Exactly solvable pieces for the spin-1/2 Heisenberg model on the star lattice with the short diagonals of its dodecagons, J = (1, 1, 1)

Spins 1/2 sit on the infinite star lattice with the short diagonals of its dodecagons. Its 2D cell has six sites (A1 to A6), and A6(0,−1) is A6 shifted by (0,−1) cells. Each cell's 21 bonds form three symmetry classes:
class 1, J₁ = 1: A1–A2, A1–A4, A2–A4, A3–A5, A3–A6, A5–A6 (making triangles)
class 2, J₂ = 1: A1–A6(0,−1), A2–A5(−1,0), A3–A4 (making dimers)
class 3, J₃ = 1: A1–A3, A1–A3(0,−1), A1–A5(−1,0), A1–A5(0,−1), A2–A3, A2–A3(−1,0), A2–A6(−1,0), A2–A6(0,−1), A4–A5, A4–A5(−1,0), A4–A6, A4–A6(0,−1) (short diagonals, making a connected net)
H = Σ J Sᵢ·Sⱼ counts each bond once, with ħ = 1. Bound the ground-state energy per site, e.

Decimal bounds are rounded outwards (lower ones down, upper ones up). Gaps and percentages come from the printed numbers.

Let cₖ be the mean of ⟨S·S⟩ over class k. The classes have 1, 1/2 and 2 bonds per site, so e = c₁ + (1/2)c₂ + 2c₃. An operator inequality on a small piece, averaged over its symmetry copies, constrains c₁, c₂ and c₃ in any state. Minimizing e under such constraints gives a lower bound. A piece's sites are numbered as listed, and a sum of spins shares its letter with its quantum number.

Single bonds allow −3/4 ≤ c₁, c₂, c₃ ≤ 1/4, so e ≥ −21/8, with the optimum c = (−3/4, −3/4, −3/4).

Stars.
(a) On the seven-arm star {A1, A2, A3, A4, A3(0,−1), A5(−1,0), A5(0,−1), A6(0,−1)}, K = S₂+…+S₈ and T = S₁+K give S₁·K = (1/2)T(T+1) − (1/2)K(K+1) − 3/8, with minimum −9/4 at (K, T) = (7/2, 3) (next −7/4 at (5/2, 2), then −5/4 at (3/2, 1)). Its bonds 1–2, 1–4 (class 1), 1–8 (class 2) and 1–3, 1–5, 1–6, 1–7 (class 3) give 2c₁ + c₂ + 4c₃ ≥ −9/4, which the last optimum's −21/4 violates.
By (a), e = (1/2)(2c₁ + c₂ + 4c₃) ≥ −9/8, now at c = (−1/4, −1/4, −3/8).

Simplices.
(b) On the triangle {A1, A3, A4}, T = S₁+S₂+S₃ gives S₁·S₂ + S₁·S₃ + S₂·S₃ = (1/2)T(T+1) − 9/8, with minimum −3/4 at T = 1/2 (next 3/4 at 3/2). Its bonds 1–3 (class 1), 2–3 (class 2) and 1–2 (class 3) give c₁ + c₂ + c₃ ≥ −3/4, which the last optimum's −7/8 violates.
(c) The triangle {A1, A2, A3} has the levels of (b). Its bonds 1–2 (class 1) and 1–3, 2–3 (class 3) give c₁ + 2c₃ ≥ −3/4, which the last optimum's −1 violates.
The new optimum also rests on a piece of an earlier kind.
(d) On the five-arm star {A1, A3, A3(0,−1), A5(−1,0), A5(0,−1), A6(0,−1)}, K = S₂+…+S₆ and T = S₁+K give S₁·K = (1/2)T(T+1) − (1/2)K(K+1) − 3/8, with minimum −7/4 at (K, T) = (5/2, 2) (next −5/4 at (3/2, 1), then −3/4 at (1/2, 0)). Its bonds 1–6 (class 2) and 1–2, 1–3, 1–4, 1–5 (class 3) give c₂ + 4c₃ ≥ −7/4, which the last optimum's −7/4 just meets.
By (d), (b) and (c), e = (1/10)(c₂ + 4c₃) + (2/5)(c₁ + c₂ + c₃) + (3/5)(c₁ + 2c₃) ≥ −7/40 − 3/10 − 9/20 = −37/40, now at c = (−1/20, −7/20, −7/20).

Complete multipartite pieces.
(e) On the triangular bipyramid {A1, A2, A4, A3, A5(−1,0)}, K = S₄+S₅ and T = S₁+S₂+S₃+K give S₁·S₂ + S₁·S₃ + S₁·K + S₂·S₃ + S₂·K + S₃·K = (1/2)T(T+1) − (1/2)K(K+1) − 9/8, with minimum −7/4 at (K, T) = (1, 1/2) (next −3/4 at (0, 1/2), then −1/4 at (1, 3/2)). Its bonds 1–2, 1–3, 2–3 (class 1), 2–5, 3–4 (class 2) and 1–4, 1–5, 2–4, 3–5 (class 3) give 3c₁ + 2c₂ + 4c₃ ≥ −7/4, which the last optimum's −9/4 violates.
The new optimum also rests on a piece of an earlier kind.
(f) On the four-arm star {A1, A3, A3(0,−1), A5(−1,0), A5(0,−1)}, K = S₂+S₃+S₄+S₅ and T = S₁+K give S₁·K = (1/2)T(T+1) − (1/2)K(K+1) − 3/8, with minimum −3/2 at (K, T) = (2, 3/2) (next −1 at (1, 1/2), then 0 at (0, 1/2)). Its four bonds of class 3 give 4c₃ ≥ −3/2, which the last optimum's −7/5 satisfies.
By (f), (c) and (e), e = (1/8)(4c₃) + (1/4)(c₁ + 2c₃) + (1/4)(3c₁ + 2c₂ + 4c₃) ≥ −3/16 − 3/16 − 7/16 = −13/16, now at c = (0, −1/8, −3/8).

Pieces with weighted inner bonds.
(g) On the 6-site piece {A1, A3, A5(−1,0), A3(0,−1), A5(0,−1), A6(0,−1)}, K = S₄+S₅+S₆, L = S₂+S₃+K and T = S₁+L give 3S₁·L + S₄·S₅ + S₄·S₆ + S₅·S₆ = (3/2)T(T+1) − (3/2)L(L+1) + (1/2)K(K+1) − 9/4, with minimum −9/2 at (K, L, T) = (1/2, 3/2, 1) and (3/2, 5/2, 2) (next −3 at (1/2, 1/2, 0) and (3/2, 3/2, 1)). Its bonds 4–5, 4–6, 5–6 (class 1), 1–6 (class 2) and 1–2, 1–3, 1–4, 1–5 (class 3), counted with their weights, give 3c₁ + 3c₂ + 12c₃ ≥ −9/2, which the last optimum's −39/8 violates.
(h) On the 6-site piece {A3, A5(−1,0), A6(0,−1), A1, A2, A4}, K = S₁+S₂+S₃, L = S₄+S₅+S₆ and T = K+L give 3K·L + 5(S₄·S₅ + S₄·S₆ + S₅·S₆) = (3/2)T(T+1) + L(L+1) − (3/2)K(K+1) − 45/8, with minimum −15/2 at (K, L, T) = (3/2, 1/2, 1) and (3/2, 3/2, 0) (next −6 at (1/2, 1/2, 0)). Its three class-1, three class-2 and six class-3 bonds, counted with their weights, give 15c₁ + 9c₂ + 18c₃ ≥ −15/2, which the last optimum's −63/8 violates.
(i) On the 7-site piece {A1, A3(0,−1), A5(0,−1), A2, A4, A3, A5(−1,0)}, K = S₂+S₃, L = S₆+S₇, M = S₄+S₅+L, N = K+M and T = S₁+N give 2S₁·N + S₄·S₅ + S₄·L + S₅·L + S₂·S₃ = T(T+1) − N(N+1) + (1/2)M(M+1) − (1/2)L(L+1) + (1/2)K(K+1) − 9/4, with minimum −7/2 at (K, L, M, N, T) = (0, 1, 1, 1, 1/2), (1, 1, 0, 1, 1/2) and (1, 1, 1, 2, 3/2) (next −5/2). Its four class-1, two class-2 and six class-3 bonds, counted with their weights, give 6c₁ + 2c₂ + 10c₃ ≥ −7/2, which the last optimum's −4 violates.
By (g), (h) and (i), e = (5/84)(3c₁ + 3c₂ + 12c₃) + (1/84)(15c₁ + 9c₂ + 18c₃) + (3/28)(6c₁ + 2c₂ + 10c₃) ≥ −15/56 − 5/56 − 3/8 = −41/56, now at c = (1/28, −1/4, −9/28).

Trial states give upper bounds.
Point the spins in a plane, with A1 at 0°, A2 at 75°, A3 at 225°, A4 at 75°, A5 at 225°, A6 at 300°, and turn them by 0° and 60° per cell along the two axes. Then c₁ = (1/12)cos 0° + (1/6)cos 75°, c₂ = (1/12)cos 120° + (1/6)cos 150° and c₃ = (1/12)cos 135° + (1/12)cos 150° + (1/12)cos 165°, so e ≤ −0.3897.
Put A3, A5 and A6 down and A1, A2 and A4 up in every cell. Then 0 of 6, 3 of 3 and 12 of 12 bonds are antiparallel, so c = (1/4, −1/4, −1/4) and e ≤ −3/8 = −0.375.
On each antiparallel bond, with i up and j down, now apply exp(−2iθ SˣᵢSʸⱼ), and write s = sin θ, u = cos θ. These gates commute, and a partner of spin S shortens a site's mean spin by u^(2S). Summing 2S over a site's partners gives m = 5. With g = uᵐ⁻¹, a gated bond's ⟨S·S⟩ is multiplied by gᵢgⱼ + s(gᵢ + gⱼ), and any other's by u^(2S) for each partner that its ends don't share:
  c₁ = (1/4)u⁴
  c₂ = −(1/4)u⁸ − (1/2)su⁴
  c₃ = −(1/4)u⁸ − (1/2)su⁴
At s = 0.25, c ≈ (0.21973, −0.30298, −0.30298) and e ≤ −0.5377.
Or isolate the complete multipartite graph of 1 + 1 + 1 + 3 sites {A1, A2, A4, A3, A5(−1,0), A6(0,−1)}, repeated in every cell. Rotation-averaged ground states make all other bonds vanish. On {A1, A2, A4, A3, A5(−1,0), A6(0,−1)}, K = S₄+S₅+S₆ and T = S₁+S₂+S₃+K give S₁·S₂ + S₁·S₃ + S₁·K + S₂·S₃ + S₂·K + S₃·K = (1/2)T(T+1) − (1/2)K(K+1) − 9/8, with minimum −3 at (K, T) = (3/2, 0). So e ≤ (−3)/6 = −1/2 = −0.5.

Each row keeps the pieces above it, except in the last column. Gaps run from the exact fractions above to the −0.5377 of the gated state, relative to its magnitude.
pieces added | inequalities kept for these pieces (the strongest for each left side) | e ≥ | gap | e ≥ from these and single bonds
single bonds | 6 | −2.6250 | 388% | −2.6250
stars | 16 | −1.1250 | 109% | −1.1250
simplices | 4 | −0.9250 | 72% | −1.0000
complete multipartite pieces | 9 | −0.8125 | 51% | −1.1250
pieces with weighted inner bonds | 167 | −0.7322 | 36% | −0.7322
The last column also rests on:
  for simplices, e = (1/4)(−c₁) + (1/2)(c₁ + c₂ + c₃) + (3/4)(c₁ + 2c₃) ≥ −1/16 − 3/8 − 9/16 = −1
  for complete multipartite pieces, e = (1/6)(−c₂) + (2/3)c₃ + (1/3)(3c₁ + 2c₂ + 4c₃) ≥ −1/24 − 1/2 − 7/12 = −9/8
Of the inequalities kept in all rows together, 187 aren't printed above, as no bound in the table needs them.

So −0.7322 ≤ e ≤ −0.5377. The gated state leaves slack 0.6145 in (g), 2.6155 in (h) and 1.1826 in (i). Multiplied by 5/84, 1/84 and 3/28, that is 19%, 16% and 65% of the gap of 0.1945. With e ≤ −0.5377, the inequalities above force c₁ ≥ −0.631; −0.375 ≤ c₃ ≤ −0.015.

Varying J₂ alone also uses:
  c₁ + 8c₃ ≥ −11/4, from weights 2 (1–2, 1–3, 1–4, 1–5) and 1 (4–5) on the 5-site piece {A1, A3, A5(−1,0), A3(0,−1), A5(0,−1)}
  4c₁ + 10c₃ ≥ −7/2, from weights 2 (1–2, 1–3, 1–4, 1–5, 1–6, 1–7) and 1 (4–5, 6–7) on the 7-site piece {A1, A3(0,−1), A5(0,−1), A2, A3, A4, A5(−1,0)}
  11c₁ + 2c₂ + 18c₃ ≥ −25/4, from weights 4 (1–2, 1–3, 1–4, 1–5, 1–6, 1–7), 2 (2–3) and 1 (4–5, 4–6, 4–7, 5–6, 5–7) on the 7-site piece {A1, A3(0,−1), A5(0,−1), A2, A4, A3, A5(−1,0)}
The bound is then a broken line:
J₂ | optimal c | e ≥
0 to 4/19 | (−9/76, 1/4, −23/76) | −55/76 + (1/8)J₂
4/19 to 12/35 | (−1/44, 3/44, −15/44) | −31/44 + (3/88)J₂
12/35 to 12/19 | (0, −1/32, −11/32) | −11/16 − (1/64)J₂
12/19 to 6/7 | (1/20, −3/20, −7/20) | −13/20 − (3/40)J₂
6/7 to 10/7 | (1/28, −1/4, −9/28) | −17/28 − (1/8)J₂
10/7 to 2 | (1/4, −3/4, −1/4) | −1/4 − (3/8)J₂